²¹F in the d5/2–s1/2–d3/2 shell model with a Gaussian force, spin 1/2

²¹F is modelled as one proton and four neutrons outside an inert ¹⁶O core, in the finite basis of the orbits 0d5/2, 1s1/2 and 0d3/2 at ε = 0, 0.9 and 5.1 MeV. They interact only through the force v exp(−r₁₂²/(0.8 b)²), for oscillator orbitals of length b, with v = −40, −40, 8 and 8 MeV in triplet-even, singlet-even, triplet-odd and singlet-odd states. Bound E, the lowest of the 90 levels with spin I = 1/2.

Bounds are rounded outwards (lower ones down, upper ones up). Gaps come from the printed numbers, and each set of other percentages is rounded to sum to 100%, counting any unlisted rest.

Diagonal elements of the interaction V, in MeV:
d5/2–d5/2, J = 0…5: −2.22, −1.17, −0.57, −0.91, −0.28, −1.87
d5/2–s1/2, J = 2, 3: −0.59, −1.74 (T = 0) and −0.97, 0.17 (T = 1)
d5/2–d3/2, J = 1…4: −2.88, −1.48, −0.77, −1.87 (T = 0) and 0.29, −0.18, 0.12, −1.47 (T = 1)
s1/2–s1/2, J = 0, 1: −2.06, −2.06
s1/2–d3/2, J = 1, 2: −1.74, −0.97 (T = 0) and 0.17, −0.59 (T = 1)
d3/2–d3/2, J = 0…3: −1.38, −1.04, −0.32, −1.54
Between J = 0 pairs in d5/2, s1/2, d3/2, V ≈ [−2.22, −0.76, −2.05; −0.76, −2.06, −0.62; −2.05, −0.62, −1.38].

Average over all determinants of protons (d5/2)¹, neutrons (d5/2)⁴. Pair counts times means of the unrounded V, isospin 0 then 1, are (7/3)·(−1.448) + (23/3)·(−0.504) for d5/2–d5/2. With Σε = 0, this centroid, taken without regard to spin, is −7.24.

H is the sum over 10 pairs of V + (ε₁ + ε₂)/4, whose lowest eigenvalues, with their (J, T), are at least −3.633 (0, 1), −3.496 (1, 0), −2.290 (3, 0) and −1.936 (2, 1). So E ≥ 10·(−3.633) ≥ −36.33. By Sasaki's bound one pair state holds at most (5 − 1)/2 = 2 pairs, so filling the multiplets gives E ≥ 6·(−3.633) + 4·(−3.496) ≥ −35.79.

Minimizing ⟨H⟩ over two-body density matrices that obey necessary conditions gives a lower bound. Coupled to good angular momentum, the matrix has 63 entries, with ⟨I²⟩ = 3/4 and ⟨T²⟩ ≥ 15/4. D, Q and G require ⟨O†O⟩ ≥ 0 for O = aa, a†a† and a†a, and T1 and T2 require ⟨O†O + OO†⟩ ≥ 0 for a†a†a† and a†a†a, in blocks labelled by the rank and isospin of O. Where a row's optimum clearly violates a block not yet imposed, one is named. The last row gives up isospin averaging, to fix exactly Z = 1 valence proton.
conditions | blocks, largest size | E ≥ | gap | violated eigenvalue | time
D | 10, 5 | −29.02 | 451% | G(1, 0): −1.4 | 30 ms
DQ | 20, 5 | −29.02 | 451% | G(1, 0): −1.4 | 50 ms
DG | 22, 8 | −15.72 | 115% | T2(3/2, 1/2): −0.052 | 70 ms
DQG | 32, 8 | −15.72 | 115% | T2(3/2, 1/2): −0.052 | 80 ms
+T1 | 45, 22 | −15.72 | 115% | T2(3/2, 1/2): −0.052 | 0.2 s
+T2 | 60, 66 | −14.75 | 90% | – | 0.9 s
+sharp Z | 64, 130 | −11.86 | 17% | – | 22 s
From above, diagonalization (822 states, 70 ms) gives −11.19. So −11.86 ≤ E ≤ −11.19 MeV, with the lower bound from the +sharp Z row, whose own certificate isn't printed. Gaps to that upper bound are shares of 3.95 MeV, the trial state's gain below the centroid.

In the trial state, the DQG certificate's squares make up its gap of 4.53 MeV (D 51%, G 49%). Of its 12 G blocks, these matter most. Listed, from unrounded values, are the lowest eigenvalue at the DQ optimum, the MeV lost if the block is dropped, its squares' value in the trial state, and the main transitions in its leading square.
block | eigenvalue | loss | value | transitions
(1, 0) | −1.36 | 3.8 | 0.78 | 54% d3/2→d5/2, 20% d3/2→d3/2, 13% s1/2→s1/2
(3, 0) | −0.56 | 1.8 | 0.92 | 48% d5/2→d5/2, 21% d3/2→d5/2, 18% s1/2→d5/2
(2, 0) | −0.56 | 0.58 | 0.50 | 60% d3/2→s1/2, 19% s1/2→d5/2, 11% s1/2→d3/2

The orbits' occupations (uncertified), and the number of pairs in the fullest J = 0 isotriplet:
optimum | d5/2 | s1/2 | d3/2 | pairs
DQ | 2.63 | 1.82 | 0.55 | 7.24
DQG | 3.83 | 0.81 | 0.36 | 1.73
+T1 | 3.83 | 0.81 | 0.36 | 1.73
+T2 | 3.69 | 0.98 | 0.33 | 1.57
diagonalization | 3.38 | 1.42 | 0.20 | 1.20

With ⟨H⟩ ≤ −11.19 added, the last rung proves that the lowest state has, on average, 2.63 to 4.70 nucleons in d5/2, 0.08 to 2.16 in s1/2 and 0.03 to 0.68 in d3/2. So d5/2 holds at least 0.30 fewer than the 5 of simple filling.